Ground-state bootstrap of a soft mode with three components

On the whole of ℝ³, with ħ = 1, H = ½(p_x² + p_y² + p_z²) + V and
  V = −(x² + y² + z²) + 0.25(x² + y² + z²)² + (x²y² + x²z² + y²z²) + 0.5(x² + y² + z²)³ − xyz.
Bound the ground energy E₀ on both sides.

Bounds, including derived ones, are rounded outwards (lower ones down, upper ones up). Widths and growth factors come from the printed numbers, and keep two significant digits.

Expanded, V = 0.5x⁶ + 1.5x⁴y² + 1.5x⁴z² + 1.5x²y⁴ + 3x²y²z² + 1.5x²z⁴ + 0.5y⁶ + 1.5y⁴z² + 1.5y²z⁴ + 0.5z⁶ + 0.25x⁴ + 1.5x²y² + 1.5x²z² + 0.25y⁴ + 1.5y²z² + 0.25z⁴ − xyz − x² − y² − z². The ground state is invariant under (y, z) → (−y, −z), (x, z) → (−x, −z), (y, z) → (z, y) and (x, y) → (y, x). The partial derivatives of V are
  V_x = 3x⁵ + 6x³y² + 6x³z² + 3xy⁴ + 6xy²z² + 3xz⁴ + x³ + 3xy² + 3xz² − yz − 2x
  V_y = 3x⁴y + 6x²y³ + 6x²yz² + 3y⁵ + 6y³z² + 3yz⁴ + 3x²y + y³ + 3yz² − xz − 2y
  V_z = 3x⁴z + 6x²y²z + 6x²z³ + 3y⁴z + 6y²z³ + 3z⁵ + 3x²z + 3y²z + z³ − xy − 2z
Stationarity, ⟨[H, O]⟩ = 0, gives
  O = xp_x: ⟨p_x²⟩ = 3⟨x⁶⟩ + 6⟨x⁴y²⟩ + 6⟨x⁴z²⟩ + 3⟨x²y⁴⟩ + 6⟨x²y²z²⟩ + 3⟨x²z⁴⟩ + ⟨x⁴⟩ + 3⟨x²y²⟩ + 3⟨x²z²⟩ − ⟨xyz⟩ − 2⟨x²⟩
So E₀ = ⟨ε⟩, with ε = 2x⁶ + 6x⁴y² + 6x⁴z² + 6x²y⁴ + 12x²y²z² + 6x²z⁴ + 2y⁶ + 6y⁴z² + 6y²z⁴ + 2z⁶ + 0.75x⁴ + 4.5x²y² + 4.5x²z² + 0.75y⁴ + 4.5y²z² + 0.75z⁴ − 2.5xyz − 2x² − 2y² − 2z².

Every state has ⟨O†O⟩ ≥ 0, and the ground state also has ⟨O†[H, O]⟩ ≥ 0, as O cannot lower its energy. For O = ∂_x + W, with a polynomial W, these are ⟨P⟩ ≥ 0 and ⟨N⟩ ≥ 0, where
  P = xV_x + W² − W_x, N = ½V_xx − 2WV_x + 0.5|∇W|², and likewise in the other variables.

From below:
  O = ∂_x + 1.16x − 0.144yz + 0.686x³ + 0.92xy² + 0.92xz²: P₁ = 3.470596x⁶ + 7.26224x⁴y² + 7.26224x⁴z² + 3.8464x²y⁴ + 7.6928x²y²z² + 3.8464x²z⁴ − 0.197568x³yz − 0.26496xy³z − 0.26496xyz³ + 2.59152x⁴ + 5.1344x²y² + 5.1344x²z² + 0.020736y²z² − 1.33408xyz − 2.7124x² − 0.92y² − 0.92z² − 1.16
  O = ∂_y + 1.16y − 0.144xz + 0.92x²y + 0.686y³ + 0.92yz²: P₂ = 3.8464x⁴y² + 7.26224x²y⁴ + 7.6928x²y²z² + 3.470596y⁶ + 7.26224y⁴z² + 3.8464y²z⁴ − 0.26496x³yz − 0.197568xy³z − 0.26496xyz³ + 5.1344x²y² + 0.020736x²z² + 2.59152y⁴ + 5.1344y²z² − 1.33408xyz − 0.92x² − 2.7124y² − 0.92z² − 1.16
  O = ∂_z + 1.16z − 0.144xy + 0.92x²z + 0.92y²z + 0.686z³: P₃ = 3.8464x⁴z² + 7.6928x²y²z² + 7.26224x²z⁴ + 3.8464y⁴z² + 7.26224y²z⁴ + 3.470596z⁶ − 0.26496x³yz − 0.26496xy³z − 0.197568xyz³ + 0.020736x²y² + 5.1344x²z² + 5.1344y²z² + 2.59152z⁴ − 1.33408xyz − 0.92x² − 0.92y² − 2.7124z² − 1.16
  ε − 0.5P₁ − 0.5P₂ − 0.5P₃ = 0.264702x⁶ + 0.44568x⁴y² + 0.44568x⁴z² + 0.44568x²y⁴ + 0.4608x²y²z² + 0.44568x²z⁴ + 0.264702y⁶ + 0.44568y⁴z² + 0.44568y²z⁴ + 0.264702z⁶ + 0.363744x³yz + 0.363744xy³z + 0.363744xyz³ − 0.54576x⁴ − 0.644768x²y² − 0.644768x²z² − 0.54576y⁴ − 0.644768y²z² − 0.54576z⁴ − 0.49888xyz + 0.2762x² + 0.2762y² + 0.2762z² + 1.74
This is 1.724 plus a sum of squares, whose exact Gram blocks have sizes 4, 5, 5 and 5.
Hence E₀ ≥ 1.724.

From above:
  O = ∂_x + 3.7x: N₄ = −22.2x⁶ − 44.4x⁴y² − 44.4x⁴z² − 22.2x²y⁴ − 44.4x²y²z² − 22.2x²z⁴ + 0.1x⁴ − 13.2x²y² − 13.2x²z² + 1.5y⁴ + 3y²z² + 1.5z⁴ + 7.4xyz + 16.3x² + 1.5y² + 1.5z² + 5.845
  O = ∂_y + 3.7y: N₅ = −22.2x⁴y² − 44.4x²y⁴ − 44.4x²y²z² − 22.2y⁶ − 44.4y⁴z² − 22.2y²z⁴ + 1.5x⁴ − 13.2x²y² + 3x²z² + 0.1y⁴ − 13.2y²z² + 1.5z⁴ + 7.4xyz + 1.5x² + 16.3y² + 1.5z² + 5.845
  O = ∂_z + 3.7z: N₆ = −22.2x⁴z² − 44.4x²y²z² − 44.4x²z⁴ − 22.2y⁴z² − 44.4y²z⁴ − 22.2z⁶ + 1.5x⁴ + 3x²y² − 13.2x²z² + 1.5y⁴ − 13.2y²z² + 0.1z⁴ + 7.4xyz + 1.5x² + 1.5y² + 16.3z² + 5.845
  −ε − 0.12N₄ − 0.12N₅ − 0.12N₆ = 0.664x⁶ + 1.992x⁴y² + 1.992x⁴z² + 1.992x²y⁴ + 3.984x²y²z² + 1.992x²z⁴ + 0.664y⁶ + 1.992y⁴z² + 1.992y²z⁴ + 0.664z⁶ − 1.122x⁴ − 1.692x²y² − 1.692x²z² − 1.122y⁴ − 1.692y²z² − 1.122z⁴ − 0.164xyz − 0.316x² − 0.316y² − 0.316z² − 2.1042
This equals −3.03 + Σ vᵀGv, where the positive pivots of G's Gaussian elimination show that it is a sum of squares:
  v = (xyz, z², y², x², 1), G = [1.392, 0, 0, 0, −0.082; 0, 0.604, 0.514, 0.598, −0.728; 0, 0.514, 0.44, 0.514, −0.6205; 0, 0.598, 0.514, 0.604, −0.728; −0.082, −0.728, −0.6205, −0.728, 0.9258], pivots ≈ 1.4, 0.60, 0.0026, 0.0019, 0.028
  v = (xz², xy², x³, x), G = [0.868, 0.648, 0.562, −0.722; 0.648, 1.992, 0.996, −1.36; 0.562, 0.996, 0.664, −0.863; −0.722, −1.36, −0.863, 1.14], pivots ≈ 0.87, 1.5, 0.080, 0.0088
  v = (y³, y), G = [0.664, −0.781; −0.781, 0.925], pivots ≈ 0.66, 0.0064
  v = (z³, y²z, x²z, z), G = [0.664, 0.996, 0.562, −0.863; 0.996, 1.992, 0.648, −1.36; 0.562, 0.648, 0.868, −0.722; −0.863, −1.36, −0.722, 1.14], pivots ≈ 0.66, 0.50, 0.32, 0.0088
Hence E₀ ≤ 3.03.

Give weight 1 to x, y and z and weight 3 to each momentum. Both conditions, for all O up to a total weight, and stationarity, for products of two such O, form a semidefinite program in the moments. Its least and greatest ⟨H⟩ bound E₀, and its duals are checked exactly. The width between the bounds is relative to the zero-point energy, E₀ − min V ≈ 2.20.

constraints | free moments | lower | upper | width | seconds
⟨V⟩ with position moments only | 8 | −0.4075 | none | — | 0.03
weight 3, without ⟨O†[H, O]⟩ ≥ 0 | 8 | 1.736 | none | — | 0.05
weight 3 (23 operators) | 11 | 1.736 | 2.58 | 0.38 | 0.08
weight 4 (47 operators) | 22 | 1.764 | 1.806 | 0.019 | 0.2
weight 5 (86 operators) | 38 | 1.7938 | 1.79634 | 0.0012 | 0.5
weight 6 (150 operators) | 59 | 1.795453 | 1.795518 | 3.0×10⁻⁵ | 1
weight 7 (249 operators) | 92 | 1.79549789 | 1.79549799 | 4.5×10⁻⁸ | 4

Trial states give E₀ ≤ 1.859 (Hartree product) and E₀ ≤ 1.79549809 (24 oscillator states a variable). The bootstrap's upper bound passes the first at weight 4.

With constraints left out at weight 5, each bound's distance from the opposite end of the best interval, [1.79549789, 1.79549799], grows by the factor in brackets:

restriction | lower | upper
momenta appear in no product | 1.7894 (×3.6) | 2.45 (×780)
no O above weight 3 mixes variables | 1.775 (×12) | 2.34 (×650)
no O above weight 3 mixes three variables | 1.7936 (×1.1) | 1.7980 (×3.0)
⟨O†O⟩ only without momenta | 0.82 (×570) | 2.00 (×240)
⟨O†O⟩ only to weight 4 | 1.770 (×15) | 1.8007 (×6.2)

The same constraints bound other means. The further columns are uncertified.

mean of | certified at weight 5 | a loose optimum at weight 3, without ⟨O†[H, O]⟩ ≥ 0 | Hartree product state
x² | [0.24370, 0.24431] | 0.24 | 0.23
x²y² | [0.05197, 0.05240] | 0.052 | 0.054
x⁴ | [0.1603, 0.1615] | 0.18 | 0.15
p_x² | [1.0823, 1.0837] | 1.05 | 1.10

The covariance of x² and y² is in [−0.00772, −0.00698], so they are anticorrelated. The variance of x is at least 0.243, so the dipole sum rule makes its polarizability at least 4 × 0.243² ≥ 0.236. The harmonic approximation min V + ½Σω, with min V ≈ −0.407 and ω ≈ 0.72, 1.47, 2.58, gives 1.978, which is provably too high.